Weighted clusters for the spin-1/2 ring-exchange model on the Shastry–Sutherland lattice with the diagonals of its squares, J = (1, 1, 1), K = 0.3

Spins 1/2 sit on the infinite Shastry–Sutherland lattice with the diagonals of its squares. Its 2D cell has four sites (A1 to A4), and A3(0,−1) is A3 shifted by (0,−1) cells. Each cell's 14 bonds form three symmetry classes:
class 1, J₁ = 1: A1–A3, A1–A3(0,−1), A1–A4, A1–A4(−1,0), A2–A3, A2–A3(1,0), A2–A4, A2–A4(0,1) (making a connected net)
class 2, J₂ = 1: A1–A2(−1,0), A3–A4(0,1) (making dimers)
class 3, J₃ = 1: A1–A2, A1–A2(−1,−1), A3–A4, A3–A4(−1,1) (diagonals, making chains)
H = Σ J Sᵢ·Sⱼ + K Σ R counts each bond once, with K = 0.3 and ħ = 1. Each cell has a term R on the rings A1–A3(0,−1)–A2(0,−1)–A4 and A1–A3–A2(−1,0)–A4(−1,0). It is the cyclic permutation of the four spins plus its inverse. Bound the ground-state energy per site, e.

Bounds are rounded outwards (lower ones down, upper ones up). Unless stated otherwise, gaps and percentages come from the printed numbers.

Let c₁, c₂, c₃ be the means of ⟨S·S⟩ over each class and r that of ⟨R⟩ over the rings. Then e = 2c₁ + 0.5 c₂ + c₃ + 0.15 r. One bond has S·S = −3/4, 1/4 at total spin 0, 1, with levels −0.75, 0.25. R lies between −2 and 2. Term by term, e ≥ −(7/2) × 0.75 − (1/2) × 0.6 = −2.9250.

Any state bounds e from above. These repeat a unit along the given cell vectors, perhaps with commuting or disjoint gates on top, so that interval arithmetic can evaluate them on the infinite lattice.
optimized unit | repeated by | e ≤
four unentangled spins | (1,0) (0,1) | −0.45 + 10⁻⁶
one 16-site cluster | (2,0) (0,2) | −0.5980
one 16-site cluster joined by three 4-site gates | (2,0) (0,2) | −0.6372

For Anderson's cluster bound, spread one cell's total couplings, 8 for c₁, 2 for c₂, 4 for c₃ and 0.6 for r, over the matching terms in a cluster, to make an operator W. Averaged over its symmetry copies, ⟨W⟩ = 4e in the ground state, so e ≥ λ/4 for its lowest eigenvalue λ. The weights can be tuned, and other terms added with weights that cancel over equivalent places, since neither changes that average. These are six of 48 clusters tried with tuned weights, each the best trade-off of bound and simplicity in its size range, except IV, picked as a weaker contrast:
I, a triangle with four of its eleven neighbours: A1, A2, A4, A3, A1(1,0), A3(0,−1), A3(1,0)
II, A1 with its seven neighbours and one further site: A1, A2(−1,0), A4, A3(0,−1), A2(0,−1), A3, A4(−1,0), A2, A2(−1,−1)
III, A1 with its seven neighbours and three further sites: A1, A2(−1,0), A4, A3(0,−1), A2(0,−1), A3, A4(−1,0), A2, A2(−1,−1), A4(0,−1), A3(1,−1)
IV, a class-2 bond with its ten neighbours: A1, A2(−1,0), A3, A4(−1,0), A4, A3(−1,0), A3(0,−1), A4(−1,1), A2, A1(−1,0), A1(0,1), A2(−1,−1)
V, a triangle with ten of its eleven neighbours: A1, A2, A4, A3, A1(1,0), A3(0,−1), A2(0,−1), A4(0,1), A3(1,0), A2(−1,0), A4(−1,0), A3(1,−1), A2(−1,−1)
VI, a class-2 bond with its ten neighbours and four further sites: A1, A2(−1,0), A3, A4(−1,0), A4, A3(−1,0), A3(0,−1), A4(−1,1), A2(0,−1), A1(−1,1), A4(0,1), A3(−1,−1), A2, A1(−1,0), A1(0,1), A2(−1,−1)

The table has certified lower bounds on e, with the number of free weights in brackets. The gap is from a row's best bound to the best trial state's energy, relative to 0.6747, that state's depth below the infinite-temperature energy 0.0375.
cluster | sites | bonds by class | equal weights | tuned weights | added pair terms | added four-site terms | gap | seconds
I | 7 | 8+2+2 | −1.1310 | −0.9192 (9) | −0.8968 (13) | −0.8745 (35) | 35% | 0.2
II | 9 | 12+2+4 | −0.9044 | −0.7871 (8) | −0.7764 (13) | −0.7616 (55) | 18% | 0.7
III | 11 | 14+2+6 | −0.9342 | −0.7774 (10) | −0.7678 (20) | −0.7482 (151) | 16% | 15
IV | 12 | 16+3+8 | −0.9209 | −0.8315 (5) | −0.8272 (10) | −0.8029 (65) | 25% | 4
V | 13 | 18+4+7 | −0.8778 | −0.7655 (28) | −0.7551 (64) | not run | 17% | 18
VI | 16 | 24+5+8 | −0.8864 | −0.7528 (10) | −0.7452 (22) | not run | 16% | 26
On VI, tuned weights close 54% of the gap from −0.8864 and added pair terms 3.0%. The 11 sites of III beat the 12 of IV by 0.0547.

Number the sites of VI from 1 to 16. Each row's terms share its weight evenly.
for | terms | equal weight | mean in a ground state of that W | tuned weight
c₁ | 1–3, 1–4, 2–3, 2–4 | 4/3 | −0.170 | 2.58
c₁ | 1–5, 1–7, 2–6, 2–8 | 4/3 | 0.094 | 1.44
c₁ | 3–13, 3–15, 4–14, 4–16 | 4/3 | 0.161 | 2.34
c₁ | 5–9, 6–10, 7–9, 8–10 | 4/3 | −0.420 | −0.22
c₁ | 5–13, 6–14, 7–16, 8–15 | 4/3 | −0.259 | 1.09
c₁ | 11–13, 11–15, 12–14, 12–16 | 4/3 | −0.374 | 0.77
c₂ | 1–2 | 0.4 | −0.018 | 0.84
c₂ | 3–11, 4–12 | 0.8 | −0.286 | 1
c₂ | 5–7, 6–8 | 0.8 | 0.126 | 0.16
c₃ | 1–13, 1–16, 2–14, 2–15 | 2 | −0.409 | 1.81
c₃ | 3–5, 3–8, 4–6, 4–7 | 2 | −0.364 | 2.19
r | 1–3–2–4 | 0.12 | −0.312 | 0.31
r | 1–7–9–5, 10–6–2–8 | 0.24 | −1.255 | 0.21
r | 14–12–16–4, 15–3–13–11 | 0.24 | −0.980 | 0.08
Equal weights let c₁ be −0.420 on 5–9 but 0.161 on the equivalent 3–13. Tuning gives these two terms the weights −0.055 and 0.59, and both means become −0.047 in a mixture of the tuned W's lowest states. For total Sᶻ = 0, 1, 2, 3, 4, W's lowest levels are −3.0111, −2.9760, −2.9100, −2.8163, −2.6132, and no other sector goes below the least of them. With these rounded weights, interval Cholesky factorization proves W ≥ −3.0112, so e ≥ −0.7528.

That optimum still tells apart operators that the lattice makes equivalent. Added terms equalize the sets (a), (b) and (c) in turn, each the best of up to four tried, using seven of the twelve further free weights.
set | added terms | mean just before its turn | weight
(a) | S·S on 1–14, 1–15, 2–13, 2–16 | 0.196 | −0.2
(a) | S·S on 3–6, 3–7, 4–5, 4–8 | 0.191 | −0.19
(a) | S·S on 5–11, 6–12, 7–12, 8–11 | 0.221 | 0.71
(a) | S·S on 9–13, 9–16, 10–14, 10–15 | 0.190 | −0.32
(b) | S·S on 1–9, 2–10 | −0.185 | 0.1
(b) | S·S on 3–4 | −0.194 | 0.18
(b) | S·S on 13–15, 14–16 | −0.278 | −0.28
(c) | S·S on 3–9, 3–10, 4–9, 4–10 | 0.013 | −0.22
(c) | S·S on 3–14, 3–16, 4–13, 4–15 | 0.034 | 0.4
(c) | S·S on 5–15, 6–16, 7–14, 8–13 | 0.009 | −0.18
The 14 earlier weights are now 3.04, 1.56, 2.08, −0.14, 1, 0.46, 0.87, 1.12, 0.01, 1.82, 2.18, 0.3, 0.19, 0.11. With this rounding, W ≥ −2.9838, so e ≥ −0.7460, a gain of 0.0068. With unrounded weights, the three steps bring 46%, 38% and 16% of the gain. The table's −0.7452 comes from a separate certificate, with all 22 free weights tuned to seven decimals.

The best lower bound is the table's entry for VI with added pair terms, whose certificate isn't printed. So −0.7452 ≤ e ≤ −0.6372, which is 0.1872 to 0.2952 below the unentangled state's −0.45. Diagonalizing 20 sites with periods (2,−1) (1,2) gives an uncertified −0.7148.
uncertified mean | optimum of cluster VI | best trial state | difference × coefficient in e
c₁ | −0.0480 | −0.0350 | 0.0260
c₂ | −0.3800 | −0.3493 | 0.0154
c₃ | −0.3179 | −0.2844 | 0.0335
r | −0.9414 | −0.7219 | 0.0329
The last column adds up to 0.1078, which differs from cluster VI's gap of 0.1080 owing to rounding.

Retuning cluster V, without added terms, at other values of K gives these bounds, beside its uncertified means:
K | e ≥ | c₁ | c₂ | c₃ | r
−0.3 | −0.7061 | −0.16 | −0.06 | −0.22 | 0.91
−0.1 | −0.6557 | −0.08 | −0.29 | −0.34 | 0.13
0.1 | −0.6814 | −0.04 | −0.39 | −0.37 | −0.63
0.5 | −0.8722 | −0.07 | −0.30 | −0.29 | −1.14
0.7 | −0.9914 | −0.09 | −0.25 | −0.25 | −1.24
1.1 | −1.2514 | −0.12 | −0.16 | −0.20 | −1.34
Used as a trial state at another K, the original ground state has energy e + (0.5 r)(K − 0.3), which can't be below that row's bound. Since e ≤ −0.6372, K = 1.1 gives r ≥ (−1.2514 + 0.6372)/0.4 ≥ −1.536 and K = −0.1 gives r ≤ (−0.6557 + 0.6372)/(−0.2) ≤ 0.093.